Order of two Bloch levels at Γ in a face-centred cubic lattice with space group F4₁32

A particle in the infinite continuum has H = −∇² + V, with

V = −2 C₁ − 3 C₂ − C₃
C₁ = cos 3x cos y cos z − sin 3x sin y sin z + cyclic
C₂ = sin 2x sin 2y sin 2z
C₃ = cos 4x cos 2y − cos 4x cos 2z + cyclic

Lengths are in units of a/2π and energies of (2πħ/a)²/2m, for a cube of side a. Reciprocal vectors G = (h, j, l) have integer entries that are all even or all odd, and |G|² = h² + j² + l².

At Bloch vector k = (0, 0, 0), sector A is odd under (x, y, z) → (−x + π/2, −z + π/2, −y + π/2) and (−z + π/2, y + π/2, x + π/2). Sector B is even under (−x + π/2, z + π/2, y + π/2) and (z, x, y). Bound their lowest levels, E_A and E_B, and Δ = E_B − E_A. “+ cyclic” adds the two images, under x → y → z → x, of all the terms before it in its sum.

Bounds are rounded outwards (lower ones down, upper ones up), and each term in a sum's upper bound is rounded up. Percentages and bounds on Δ come from the printed numbers.

Term by term V ≥ −(2×6 + 3×1 + 1×6) = −21, and subdividing the cell proves V ≥ v = −7.25.

Sector A has symmetrized waves of kinetic energy 3, 4, 11, …, of which ten are needed.

function | kinetic energy t | mean square
f₁ = cos x cos y cos z − sin x sin y sin z | 3 | 1/4
f₂ = cos 2x + cos 2y + cos 2z | 4 | 3/2
f₃ = cos 3x cos y cos z + sin 3x sin y sin z + cyclic | 11 | 3/4
f₄ = cos 2x cos 2y cos 2z | 12 | 1/8
f₅ = cos 3x cos 3y cos z − sin 3x sin 3y sin z + cyclic | 19 | 3/4
f₆ = cos 4x cos 2y + cos 4x cos 2z + cyclic | 20 | 3/2
f₇ = sin 4x sin 2y sin 2z + cyclic | 24 | 3/8
f₈ = cos 3x cos 3y cos 3z + sin 3x sin 3y sin 3z | 27 | 1/4
f₉ = cos 5x cos 3y cos z + sin 5x sin y sin 3z + cyclic | 35 | 3/4
f₁₀ = sin 5x sin 3y sin z + cos 5x cos y cos 3z + cyclic | 35 | 3/4

C₁f₁ = (1/4) f₂ + (3/4) f₄ + (1/4) f₆ − (1/4) f₇
C₂f₁ = −(1/8) f₁ + (1/8) f₃ − (1/8) f₅ + (1/8) f₈
C₃f₁ = (1/4) f₉ − (1/4) f₁₀
Vf₁ = 0.375 f₁ − 0.5 f₂ − 0.375 f₃ − 1.5 f₄ + 0.375 f₅ − 0.5 f₆ + 0.5 f₇ − 0.375 f₈ − 0.25 f₉ + 0.25 f₁₀

So f₁ has energy θ = 3 + 0.375 = 3.375, and squared couplings (after normalization) w₂ = 0.5²×6 = 1.5, w₃ = 0.375²×3 = 0.421875, w₄ = 1.5²/2 = 1.125, w₅ = 0.375²×3 = 0.421875, w₆ = 0.5²×6 = 1.5, w₇ = 0.5²×(3/2) = 0.375, w₈ = 0.375² = 0.140625, w₉ = 0.25²×3 = 0.1875 and w₁₀ = 0.25²×3 = 0.1875. W = V − v is nonnegative with mean 7.625 in f₁, so Cauchy–Schwarz gives W ≥ |Wf₁⟩⟨Wf₁|/⟨f₁, Wf₁⟩ (Aronszajn). This rank-one term lifts the lowest level of −∇² + v from −4.25 to at least E, for any E between that and the next level, −3.25, at which Σ w/(t + v − E) ≤ 7.625²/(E + 4.25) − 7.625. At E = −3.28 the left side is 1.5/0.03 + 0.421875/7.03 + 1.125/8.03 + 0.421875/15.03 + 1.5/16.03 + 0.375/20.03 + 0.140625/23.03 + 0.375/31.03 ≤ 50.000 + 0.061 + 0.141 + 0.029 + 0.094 + 0.019 + 0.007 + 0.013 = 50.364 and the right is at least 52.313, so E_A ≥ −3.28. V averages 0 in f₂, so f₁ + u f₂ has energy (3.375 − 6 u + 24 u²)/(1 + 6 u²), and u = 0.32 gives E_A ≤ 2.43.

Sector B starts at t = 0, 3, 8, …, of which four are needed.

function | t | mean square
g₁ = 1 | 0 | 1
g₂ = cos 3x cos y cos z − sin 3x sin y sin z + cyclic | 11 | 3/4
g₃ = sin 2x sin 2y sin 2z | 12 | 1/8
g₄ = cos 4x cos 2y − cos 4x cos 2z + cyclic | 20 | 3/2

C₁g₁ = g₂
C₂g₁ = g₃
C₃g₁ = g₄
Vg₁ = −2 g₂ − 3 g₃ − g₄

Here θ = 0, and w₂ = 2²×(3/4) = 3, w₃ = 3²/8 = 1.125 and w₄ = 1²×(3/2) = 1.5. Now W has mean 7.25, and E = −4.26 lies between −7.25 and −4.25. The sum is 3/8.01 + 1.125/9.01 + 1.5/17.01 ≤ 0.375 + 0.125 + 0.089 = 0.589, against 7.25²/2.99 − 7.25 ≥ 10.329, so E_B ≥ −4.26. V averages −0.75 in g₂, so g₁ + u g₂ has energy (−3 u + 7.6875 u²)/(1 + 0.75 u²), and u = 0.19 gives E_B ≤ −0.28.

So far −6.69 ≤ Δ ≤ 3, which leaves the order open. Now let P project on a sector's n functions of least kinetic energy, listed above or not. Ritz's upper bound ignores the rest. Schur's lower bound keeps the couplings to them, but lowers V to −7.25 among them. Aronszajn's lowers W = V + 7.25 ≥ 0 to WP(PWP)⁻¹PW, and also bounds the second level, which Temple's inequality needs.

sector | n | Ritz (upper) | Schur | Aronszajn | Temple | (upper − best lower)/splitting | time
A | 1 | 3.38 | −3.49 | −3.28 | no bound | 265% | 3 ms
A | 3 | 2.22 | 1.70 | 1.77 | 0.70 | 18% | 6 ms
A | 7 | 2.027 | 1.994 | 1.995 | 1.768 | 1.3% | 4 ms
A | 16 | 2.00302 | 2.00277 | 2.00277 | 1.99874 | 0.0099% | 5 ms
A | 37 | 2.0028050 | 2.0028029 | 2.0028029 | 2.0027391 | 8.4×10⁻⁵% | 7 ms
B | 1 | 0.00 | −4.26 | −4.26 | no bound | 169% | 3 ms
B | 3 | 0.00 | −1.01 | −0.87 | −3.55 | 35% | 3 ms
B | 7 | −0.43 | −0.55 | −0.55 | −1.18 | 4.8% | 3 ms
B | 16 | −0.5099 | −0.5116 | −0.5116 | −0.5394 | 0.068% | 4 ms
B | 36 | −0.5113392 | −0.5113465 | −0.5113464 | −0.5115808 | 0.00029% | 6 ms

Hence −2.5141514 ≤ Δ ≤ −2.5141421, and B is lower. Among all the levels at this k (uncertified), E_A is band 6 and E_B is band 1.

First-order perturbation theory gives Δ = −3.375. Second order gives 3.375 − 1.5/1 − 0.421875/8 − 1.125/9 − 0.421875/16 − 1.5/17 − 0.375/21 − 0.140625/24 − 0.375/32 ≈ 1.547 for A, which is provably too low, by about 18% of |Δ|. For B it gives 0 − 3/11 − 1.125/12 − 1.5/20 ≈ −0.441, which is provably too high, by about 2.8% of |Δ|.

Against E_B ≈ −0.5113, at n = 7 the Ritz value, −0.4341, is 0.0772 too high and the Schur bound, −0.5491, is 0.0378 too low. The omitted part of the state has mean kinetic energy 21 and mean potential −0.6 (uncertified), where the bound assumes −7.25. Giving every omitted function the least of their kinetic energies, 20, makes the Schur bound −0.5593, which multiplies its error by 1.3. Using the floor −21 instead makes the Schur bound −2.0192, which multiplies its error by 40.